A Delsarte–Yudin test of a cyclic code of length 8 and dimension 5 over GF(3) as a ground state of −ln r on S¹⁵

N = 243 classical particles lie on the unit sphere in ℝ¹⁶, and r is the chord between two. The energy E sums −ln r over all 29403 pairs, and E₀ is its minimum. The candidate is the sequences of length 8 over GF(3) that obey the linear recurrence with characteristic polynomial z⁵ + z⁴ + z³ + 2z² + 1, with each symbol replaced by a vertex of an equilateral triangle centred at 0 and the whole vector normalized.

Bounds are rounded outwards (lower ones down, upper ones up). Unlike other decimals, differences from a bound (also as percentages) use its printed value, and shares of the slack are rounded so that they add up.

Words that differ in w places have the inner product 1 − (3/16)w. The code is linear, and listing it gives each word's partners as 16 at w = 3, 60 at w = 4, 48 at w = 5, 64 at w = 6, 48 at w = 7, 6 at w = 8.

With t = x·y = 1 − r²/2, a pair has f(t) = −½ ln(2 − 2t). The zonal polynomials of S¹⁵ are P₁ = t, P₂ = (16t² − 1)/15, P₃ = (6t³ − t)/5, P₄ = (120t⁴ − 36t² + 1)/85, P₅ = (88t⁵ − 40t³ + 3t)/51, … Decimals are calculated from unrounded values, and then rounded.
t | partners n | f | P₂ | P₃ | P₄ | P₅
−1/2 | 6 | −0.549306 | 1/5 | −1/20 | −1/170 | 1/68
−5/16 | 48 | −0.48254 | 3/80 | 53/2048 | −11233/696320 | 915/2228224
−1/8 | 64 | −0.405465 | −1/20 | 29/1280 | 239/43520 | −409/69632
1/16 | 48 | −0.314304 | −1/16 | −25/2048 | 83/8192 | 457/131072
1/4 | 60 | −0.202733 | 0 | −1/32 | −5/544 | 9/2176
7/16 | 16 | −0.0588915 | 11/80 | 133/10240 | −12241/696320 | −0.012286
So E/N = ½ Σ n f = −40.3002. The candidate's structure factors S_k = 1 + Σ n P_k are S₁ = 0, S₂ = 0, S₃ = 729/640, S₄ = 1701/8704, S₅ = 132435/139264, so it's a 2-design. Any configuration's S_k are sums of squares, and for h = Σ c_k P_k,
2E/N = 243c₀ − h(1) + Σ n (f − h) + Σ_(k≥1) c_k S_k.
A bound needs h ≤ f and c₁, c₂, … ≥ 0.

In an ideal 4-design, the 242 partners would have Σt = −1, Σt² = 227/16, Σt³ = −1, Σt⁴ = 49/32. Radau quadrature puts them at −1 and the roots of 3798t² + 58t − 211, that is at −1, −0.2435, 0.2282, with weights 0.78, 117.16, 124.05. Let h touch f nearby. The divided differences of f at −1, −1/4, −1/4, 1/4, 1/4 are
order 0: −0.693147, −0.458145, −0.458145, −0.202733, −0.202733
order 1: 0.313336, 0.4, 0.510826, 0.666667
order 2: 0.115552, 0.221651, 0.311682
order 3: 0.0848791, 0.180062
order 4: 0.076146
Newton's products expand as
t + 1 = 1 + P₁
(t + 1)(t + 1/4) = 5/16 + (5/4) P₁ + (15/16) P₂
(t + 1)(t + 1/4)² = 5/32 + (35/48) P₁ + (45/32) P₂ + (5/6) P₃
(t + 1)(t + 1/4)²(t − 1/4) = 5/768 + (25/192) P₁ + (117/256) P₂ + (25/24) P₃ + (17/24) P₄
So h = −0.329943 + 0.529582 P₁ + 0.262493 P₂ + 0.150051 P₃ + 0.0539368 P₄. The slack f − h = (t + 1)(t + 1/4)²(t − 1/4)² f⁽⁵⁾(ξ)/120 is nonnegative, like every derivative of f. Hence E₀/N ≥ (243c₀ − h(1))/2 ≈ (243 × (−0.329943) − 0.66612)/2, and
−40.422 ≤ E₀/N ≤ −40.300.

These bounds differ by 0.122, which is 27% of the 0.449 saved over random positions. Of the slack, 1.9% comes from t = −1/2, 0.8% from t = −5/16, 2.8% from t = −1/8, 4.6% from t = 1/16, 15.0% from t = 7/16, 70.6% from S₃ and 4.3% from S₄. The candidate is not a ground state: numerical descent reaches a verified E/N ≤ −40.403, which is below the candidate's E/N by 0.103, or 84% of the gap. So −40.422 ≤ E₀/N ≤ −40.403.

Lower degrees give −42.2 (degree 1, contacts at −0.004), −41.07 (degree 2, contacts at −1, 0.055) and −40.45 (degree 3, contacts at −0.277, 0.211).